Exactly solvable pieces for the spin-5/2 Heisenberg model on an eight-coordinated tetragonal net, J = (1, −2/3, 1)

Spins 5/2 sit on an infinite eight-coordinated tetragonal net. Its 3D cell has four sites (A1 to A4), and A1(0,0,1) is A1 shifted by (0,0,1) cells. Each cell's 16 bonds form three symmetry classes:
class 1, J₁ = 1: A1–A1(0,0,1), A2–A2(0,0,1), A3–A3(0,0,1), A4–A4(0,0,1) (making chains)
class 2, J₂ = −2/3: A1–A2(−1,0,0), A1–A4(0,1,0), A2–A3(0,1,0), A3–A4(1,0,0) (making squares)
class 3, J₃ = 1: A1–A2, A1–A2(0,0,−1), A1–A4, A1–A4(0,0,−1), A2–A3, A2–A3(0,0,−1), A3–A4, A3–A4(0,0,1) (making one-dimensional strands)
H = Σ J Sᵢ·Sⱼ counts each bond once, with ħ = 1. Bound the ground-state energy per site, e.

Decimal bounds are rounded outwards (lower ones down, upper ones up). Gaps and percentages come from the printed numbers.

Let cₖ be the mean of ⟨S·S⟩ over class k. The classes have 1, 1 and 2 bonds per site, so e = c₁ − (2/3)c₂ + 2c₃. An operator inequality on a small piece, averaged over its symmetry copies, constrains c₁, c₂ and c₃ in any state. Minimizing e under such constraints gives a lower bound. A piece's sites are numbered as listed, and a sum of spins shares its letter with its quantum number.

Single bonds allow −35/4 ≤ c₁, c₂, c₃ ≤ 25/4, so e ≥ −365/12, with the optimum c = (−35/4, 25/4, −35/4).

Stars.
(a) On the six-arm star {A1, A2, A4, A1(0,0,1), A1(0,0,−1), A2(0,0,−1), A4(0,0,−1)}, K = S₂+…+S₇ and T = S₁+K give S₁·K = (1/2)T(T+1) − (1/2)K(K+1) − 35/8, with minimum −40 at (K, T) = (15, 25/2) (next −75/2 at (14, 23/2), then −35 at (13, 21/2)). Its bonds 1–4, 1–5 (class 1) and 1–2, 1–3, 1–6, 1–7 (class 3) give 2c₁ + 4c₃ ≥ −40, which the last optimum's −105/2 violates.
By c₂ ≤ 25/4 and (a), e = (2/3)(−c₂) + (1/2)(2c₁ + 4c₃) ≥ −25/6 − 20 = −145/6, now at c = (−15/2, 25/4, −25/4).

Simplices.
(b) On the triangle {A1, A2, A2(0,0,−1)}, T = S₁+S₂+S₃ gives S₁·S₂ + S₁·S₃ + S₂·S₃ = (1/2)T(T+1) − 105/8, with minimum −51/4 at T = 1/2 (next −45/4 at 3/2, then −35/4 at 5/2). Its bonds 2–3 (class 1) and 1–2, 1–3 (class 3) give c₁ + 2c₃ ≥ −51/4, which the last optimum's −20 violates.
By c₂ ≤ 25/4 and (b), e = (2/3)(−c₂) + (c₁ + 2c₃) ≥ −25/6 − 51/4 = −203/12, now at c = (−15/2, 25/4, −21/8).

Complete multipartite pieces.
(c) On the square {A1, A2, A1(0,0,1), A2(0,0,−1)} (opposite corners first), K = S₁+S₂, L = S₃+S₄ and T = K+L give K·L = (1/2)T(T+1) − (1/2)L(L+1) − (1/2)K(K+1), with minimum −30 at (K, L, T) = (5, 5, 0) (next −29 at (5, 5, 1)). Its bonds 1–3, 2–4 (class 1) and 1–4, 2–3 (class 3) give 2c₁ + 2c₃ ≥ −30, which the last optimum's −81/4 satisfies.
They gain nothing, as c = (−15/2, 25/4, −21/8) still satisfies all 5 inequalities kept for these pieces. The others aren't listed here.

Pieces with weighted inner bonds.
(d) On the three-triangle windmill {A1, A2, A1(0,0,1), A4, A4(0,0,−1), A1(0,0,−1), A2(0,0,−1)}, K = S₂+S₃, L = S₄+S₅, M = S₆+S₇, N = K+L+M and T = S₁+N give 6S₁·N + 5S₆·S₇ + 5S₄·S₅ + 5S₂·S₃ = 3T(T+1) − 3N(N+1) + (5/2)M(M+1) + (5/2)L(L+1) + (5/2)K(K+1) − 315/2, with minimum −765/4 at (K, L, M, N, T) = (2, 2, 2, 6, 7/2), (2, 2, 3, 7, 9/2), (2, 3, 3, 8, 11/2) and (3, 3, 3, 9, 13/2) (next −745/4), up to swapping like groups of sites. Its bonds 1–3, 1–6, 4–5 (class 1) and 1–2, 1–4, 1–5, 1–7, 2–3, 6–7 (class 3), counted with their weights, give 17c₁ + 34c₃ ≥ −765/4, which the last optimum's −867/4 violates.
By c₂ ≤ 25/4 and (d), e = (2/3)(−c₂) + (1/17)(17c₁ + 34c₃) ≥ −25/6 − 45/4 = −185/12, now at c = (−25/12, 25/4, −55/12).

Trial states give upper bounds.
Point the spins in a plane, with A1 at 0°, A2 at 120°, A3 at 240°, A4 at 120°, and turn them by 120°, 240° and 240° per cell along the three axes. Then c₁ = (25/4)cos 120°, c₂ = (25/4)cos 0° and c₃ = (25/4)cos 120°, so e ≤ −325/24 < −13.5416.
Put the whole cell up, reversing with each step along the third axis. Then 4 of 4, 0 of 4 and 4 of 8 bonds are antiparallel, so c = (−25/4, 25/4, 0) and e ≤ −125/12 < −10.4166.
On each antiparallel bond, with i up and j down, now apply exp(−2iθ SˣᵢSʸⱼ), and write s = sin θ, u = cos θ. These gates commute, and a partner of spin S shortens a site's mean spin by u^(2S). Summing 2S over a site's partners gives m = 20. With g = uᵐ⁻¹, a gated bond's ⟨S·S⟩ is multiplied by gᵢgⱼ + s(gᵢ + gⱼ), and any other's by u^(2S) for each partner that its ends don't share:
  c₁ = −(25/4)u³⁸ − (25/2)su¹⁹
  c₂ = (25/4)u⁴⁰
  c₃ = (25/8)u²⁰ − (25/8)u³⁸ − (25/4)su¹⁹
At s = 0.05, c ≈ (−6.57002, 5.94481, −0.23726) and e ≤ −11.0077.

Each row keeps the pieces above it, except in the last column. Gaps run from the exact fractions above to the −325/24 of the coplanar state, relative to its magnitude.
pieces added | inequalities kept for these pieces (the strongest for each left side) | e ≥ | gap | e ≥ from these and single bonds
single bonds | 6 | −30.4167 | 125% | −30.4167
stars | 18 | −24.1667 | 78% | −24.1667
simplices | 1 | −16.9167 | 25% | −16.9167
complete multipartite pieces | 5 | −16.9167 | 25% | −26.0417
pieces with weighted inner bonds | 345 | −15.4167 | 14% | −15.4167
The last column also rests on:
  8c₃ ≥ −55, from equal weights on the complete bipartite graph of 2 + 4 sites {A1, A3(0,0,−1), A2, A4, A2(0,0,−1), A4(0,0,−1)}
  for complete multipartite pieces, e = (2/3)(−c₂) + (1/2)(2c₁ + 2c₃) + (1/8)(8c₃) ≥ −25/6 − 15 − 55/8 = −625/24
Of the inequalities kept in all rows together, 364 aren't printed above, as no bound in the table needs them.

So −15.4167 ≤ e ≤ −13.5416. The coplanar state, with c = (−25/8, 25/4, −25/8), leaves slack 0 in c₂ ≤ 25/4 and 255/8 in (d). Multiplied by 2/3 and 1/17, that is 0% and 100% of the gap of 15/8. With e ≤ −325/24, single bonds and the lettered inequalities force c₂ ≥ 3.437; c₃ ≤ −0.312.